Kerr modes with pair hopping on a single bond

The a are boson annihilation operators, with no limit on the numbers n = a†a. Enclose the lowest eigenvalue E₀ of
  (a) H = 4a₁†a₁ + 4a₂†a₂ + 3a₁†²a₁² + 3a₂†²a₂² − (12a₁ + 12a₂ + a₂†²a₁² + h.c.)
  (b) H = 3a₁†²a₁² + 3a₂†²a₂² − (6a₁ + 6a₂ + 2a₂†²a₁² + h.c.)
  (c) H = 2a₁†a₁ + 2a₂†a₂ + 2a₁†²a₁² + 2a₂†²a₂² − (2a₁ + 2a₂ + a₂†²a₁² + h.c.)
  (d) H = 4a₁†a₁ + 4a₂†a₂ + 3a₁†²a₁² + 3a₂†²a₂² − (8a₁ + 8a₂ + 2a₂†²a₁² + h.c.)

Bounds are rounded outwards (lower ones down, upper ones up). Percentages come from the rounded numbers as printed.

(a) With |A|² = A†A, put each term that changes the n's into a square:
  |a₁² − a₂²|² = a₁†²a₁² + a₂†²a₂² − (a₂†²a₁² + h.c.)
  2|−3 + 2a₁|² = 18 + 8a₁†a₁ − (12a₁ + h.c.)
  2|−3 + 2a₂|² = 18 + 8a₂†a₂ − (12a₂ + h.c.)
Since a†²a² = n(n − 1), what is left is −36 and a function of each whole number n:
  2n₁(n₁ − 1) − 4n₁ ≥ −4, at n₁ = 1
  2n₂(n₂ − 1) − 4n₂ ≥ −4, at n₂ = 1
The squares are nonnegative, so adding all this gives E₀ ≥ −44.

For an upper bound, take coherent states with α = (1.2, 1.2), which replace each a and a† by its α. Then ⟨H⟩ = 4·1.44 + 4·1.44 + 3·2.0736 + 3·2.0736 − 24·1.2 − 24·1.2 − 2·2.0736 = −37.7856.

Hence −44 ≤ E₀ ≤ −37.7856, a gap of 16% of the trial energy's depth below the vacuum (at 0). Numerically (uncertified) E₀ ≈ −38.7529, so the lower bound has 84% of the slack.

(b) Take
  2|a₁² − a₂²|² = 2a₁†²a₁² + 2a₂†²a₂² − (2a₂†²a₁² + h.c.)
  |−3 + 2a₁|² = 9 + 4a₁†a₁ − (6a₁ + h.c.)
  |−3 + 2a₂|² = 9 + 4a₂†a₂ − (6a₂ + h.c.)
What is left is −18 and
  n₁(n₁ − 1) − 4n₁ ≥ −6, at n₁ = 2
  n₂(n₂ − 1) − 4n₂ ≥ −6, at n₂ = 2
So E₀ ≥ −30.

For an upper bound, take coherent states with α = (1.5, 1.5). Then ⟨H⟩ = 3·5.0625 + 3·5.0625 − 12·1.5 − 12·1.5 − 4·5.0625 = −25.875.

Hence −30 ≤ E₀ ≤ −25.875, a gap of 16% of the trial energy's depth below the vacuum (at 0). Numerically E₀ ≈ −26.6740, so the lower bound has 81% of the slack.

(c) Take
  |a₁² − a₂²|² = a₁†²a₁² + a₂†²a₂² − (a₂†²a₁² + h.c.)
  2|−1 + a₁|² = 2 + 2a₁†a₁ − (2a₁ + h.c.)
  2|−1 + a₂|² = 2 + 2a₂†a₂ − (2a₂ + h.c.)
What is left is −4 and
  n₁(n₁ − 1) ≥ 0, at n₁ = 0
  n₂(n₂ − 1) ≥ 0, at n₂ = 0
So E₀ ≥ −4.

For an upper bound, take coherent states with α = (0.6, 0.6). Then ⟨H⟩ = 2·0.36 + 2·0.36 + 2·0.1296 + 2·0.1296 − 4·0.6 − 4·0.6 − 2·0.1296 = −3.1008.

Hence −4 ≤ E₀ ≤ −3.1008, a gap of 29% of the trial energy's depth below the vacuum (at 0). Numerically E₀ ≈ −3.2599, so the lower bound has 82% of the slack.

(d) Take
  2|a₁² − a₂²|² = 2a₁†²a₁² + 2a₂†²a₂² − (2a₂†²a₁² + h.c.)
  (2/3)|−4 + 3a₁|² = 32/3 + 6a₁†a₁ − (8a₁ + h.c.)
  (2/3)|−4 + 3a₂|² = 32/3 + 6a₂†a₂ − (8a₂ + h.c.)
What is left is −64/3 and
  n₁(n₁ − 1) − 2n₁ ≥ −2, at n₁ = 1
  n₂(n₂ − 1) − 2n₂ ≥ −2, at n₂ = 1
So E₀ ≥ −76/3 ≥ −25.3334.

For an upper bound, take coherent states with α = (1.2, 1.2). Then ⟨H⟩ = 4·1.44 + 4·1.44 + 3·2.0736 + 3·2.0736 − 16·1.2 − 16·1.2 − 4·2.0736 = −22.7328.

Hence −25.3334 ≤ E₀ ≤ −22.7328, a gap of 11% of the trial energy's depth below the vacuum (at 0). Numerically E₀ ≈ −23.0322, so the lower bound has 88% of the slack.